Intermediate Hamiltonians for the Deutsch potential

In the continuum in three dimensions, H = −½∇² + V(r) in atomic units, with V(r) = −(1 − e^(−0.02r))/r. Bound the lowest level E with ℓ = 0 and with ℓ = 1, by splitting off a solvable Coulomb Hamiltonian H₀ and projecting the rest on N functions. Errors, in brackets, are relative to the binding energy.

Bounds are rounded outwards (lower ones down, upper ones up), and the Sturmians' κ and Z in the safe direction. Errors come from the printed numbers; those marked "under" are worst cases, rounded up.

Write H = H₀ + W with W > 0. By Cauchy–Schwarz, W ≥ Σ|i⟩(B⁻¹)ᵢⱼ⟨j| for any N functions, where Bᵢⱼ = ⟨i|1/W|j⟩. Bazley takes H₀'s lowest eigenstates, so the levels are bounded below by those of an N×N matrix, but capped at the first level of H₀ that is left out. Ritz's upper bound uses ⟨i|W|j⟩ in place of B⁻¹. Integrals and eigenvalues are enclosed in interval arithmetic, and errors are measured from the middle of a validated node count's interval. The tables give that matrix's lowest eigenvalue, the cap, and the resulting bounds.

For ℓ = 0, −0.0143478026 < E < −0.0143478025, and the next level is between −0.010980 and −0.010979. The base potential −1.05/r leaves W = 0.05/r + e^(−0.02r)/r. H₀'s levels begin −0.55125, −441/3200 and −49/800, and its first two reduced radial functions are r e^(−21r/20) and (1 − 21r/40)r e^(−21r/40). In the first, ⟨1/W⟩ ≈ 1.410986, whose inverse 0.708724 replaces ⟨W⟩ = 608307/561800 ≈ 1.08278. For N = 2, with normalized functions, B ≈ [[1.410986, −0.5579585], [−0.5579585, 6.182174]] and B⁻¹ ≈ [[0.734954, 0.0663317], [0.0663317, 0.167742]].
N | matrix's lowest | cap | lower | Ritz | lower, next level
1 | 0.1575 | −441/3200 | −0.138 (862%) | 0.532 (3810%) | −0.138 (1160%)
2 | 0.00527 | −49/800 | −0.0613 (327%) | 0.0156 (209%) | −0.0613 (458%)
3 | −0.01125 | −441/12800 | −0.0345 (140%) | −0.0094 (34%) | −0.0345 (214%)
4 | −0.014062 | −0.02205 | −0.0221 (54%) | −0.01370 (4.5%) | −0.0221 (101%)
6 | −0.01437301 | −9/800 | −0.014374 (0.18%) | −0.014331 (0.12%) | −0.01125 (2.5%)
The cap sets the lower bound on E at N = 1, 2, 3 and 4.

Bound Coulomb states are not complete, but the Sturmians Sₙ, which are r e^(−κr) times Laguerre polynomials orthonormal in the weight 1/r, are. With a base −Z/r, they make H₀ + ½κ² diagonal, with entries κ(n + 1) − Z for n = 0, 1, …. Projecting W on Sₙ/r then proves E ≥ −½κ² if that diagonal plus B⁻¹ is positive, and no omitted entry is negative. Any Z ≥ 1 keeps W positive, and Z is taken about as large as the omitted entries allow. The Ritz column uses its own κ, at which −½κ² is its result, with a safety margin of 0.00002%. For N = 1, κ = 0.525 and Z = 1.05 give the entries −0.525 and 0, and B⁻¹ ≈ 1.01230 lifts the first to 0.49. For N = 2, κ = 0.35 and Z = 1.05 give the entries −0.7, −0.35 and 0. Then B ≈ [[1.006284, −0.03962587], [−0.03962587, 1.064525]], and the sum [[0.295214, 0.0370458], [0.0370458, 0.590765]] has determinant 0.17.
N | κ | Z | lower | Sturmian Ritz | time
1 | 0.525 | 1.05 | −0.138 (862%) | −0.0089 (38%) | 30 ms
2 | 0.35 | 1.05 | −0.0613 (327%) | −0.0129 (10%) | 90 ms
3 | 0.263 | 1.05 | −0.0346 (141%) | −0.01404 (2.1%) | 0.2 s
4 | 0.21 | 1.05 | −0.0221 (54%) | −0.014310 (0.26%) | 0.2 s
6 | 0.1693977737 | 1.18 | −0.01434780287 (2.2×10⁻⁶%) | −0.014347768 (0.00024%) | 0.4 s
From below, six Sturmians beat the best result with six bound states.

For ℓ = 1, −0.0122087881 < E < −0.0122087879, and the next level is between −0.00961032 and −0.00961031. With the base −1.05/r, H₀'s levels begin −441/3200, −49/800 and −441/12800, and its first two reduced radial functions are r²e^(−21r/40) and (1 − 7r/40)r²e^(−7r/20). In the first, ⟨1/W⟩ ≈ 5.05979, whose inverse 0.197637 replaces ⟨W⟩ ≈ 0.256542. For N = 2, with normalized functions, B ≈ [[5.05979, −2.07282], [−2.07282, 14.7381]] and B⁻¹ ≈ [[0.209720, 0.0294958], [0.0294958, 0.0719997]].
N | matrix's lowest | cap | lower | Ritz | lower, next level
1 | 0.05982 | −49/800 | −0.0613 (402%) | 0.119 (1070%) | −0.0613 (538%)
2 | −0.00116 | −441/12800 | −0.0345 (183%) | 0.0039 (132%) | −0.0345 (259%)
3 | −0.01043 | −0.02205 | −0.0221 (81%) | −0.0093 (24%) | −0.0221 (130%)
4 | −0.012093 | −49/3200 | −0.0154 (26%) | −0.01190 (2.5%) | −0.01532 (59%)
6 | −0.0122088770 | −441/51200 | −0.012208877 (0.00073%) | −0.012208696 (0.00075%) | −0.0096131 (0.029%)
The cap sets the lower bound on E at N = 1, 2, 3 and 4.

The deeper base −1.2/r, tuned for N = 6, has the levels −0.18, −0.08 and −0.045. In its lowest state, ⟨1/W⟩ ≈ 3.77294, whose inverse 0.265045 replaces ⟨W⟩ ≈ 0.340806. For N = 2, with normalized functions, B ≈ [[3.772938, −1.492019], [−1.492019, 10.57134]] and B⁻¹ ≈ [[0.280713, 0.0396193], [0.0396193, 0.100187]].
N | matrix's lowest | cap | lower | Ritz | lower, next level
1 | 0.08505 | −0.08 | −0.0800 (555%) | 0.161 (1420%) | −0.0800 (732%)
2 | 0.00396 | −0.045 | −0.0450 (269%) | 0.0103 (184%) | −0.0450 (368%)
3 | −0.00897 | −0.0288 | −0.0288 (136%) | −0.0075 (39%) | −0.0288 (200%)
4 | −0.011773 | −0.02 | −0.0200 (64%) | −0.01145 (6.2%) | −0.0200 (108%)
6 | −0.0122088366 | −9/800 | −0.012208837 (0.00040%) | −0.012208726 (0.00051%) | −0.01125 (17%)
The cap sets the lower bound on E at N = 1, 2, 3 and 4.

With Sturmians, the entries are κ(n + 2) − Z. For N = 1, κ = 0.35 and Z = 1.05 give the entries −0.35 and 0, and B⁻¹ ≈ 0.940683 lifts the first to 0.59. For N = 2, κ = 0.263 and Z = 1.05 give the entries −0.524, −0.261 and 0.002. Then B ≈ [[1.10295, −0.0819817], [−0.0819817, 1.19203]], and the sum [[0.387318, 0.0626758], [0.0626758, 0.582216]] has determinant 0.22.
N | κ | Z | lower | Sturmian Ritz | time
1 | 0.35 | 1.05 | −0.0613 (402%) | −0.0083 (32%) | 30 ms
2 | 0.263 | 1.05 | −0.0346 (183%) | −0.0110 (9.9%) | 80 ms
3 | 0.21 | 1.05 | −0.0221 (81%) | −0.01196 (2.0%) | 0.1 s
4 | 0.175 | 1.05 | −0.0154 (26%) | −0.012180 (0.24%) | 0.3 s
6 | 0.1562612431 | 1.25 | −0.01220878805 (under 2×10⁻⁶%) | −0.0122087791 (0.000073%) | 0.4 s
From below, six Sturmians beat the best result with six bound states.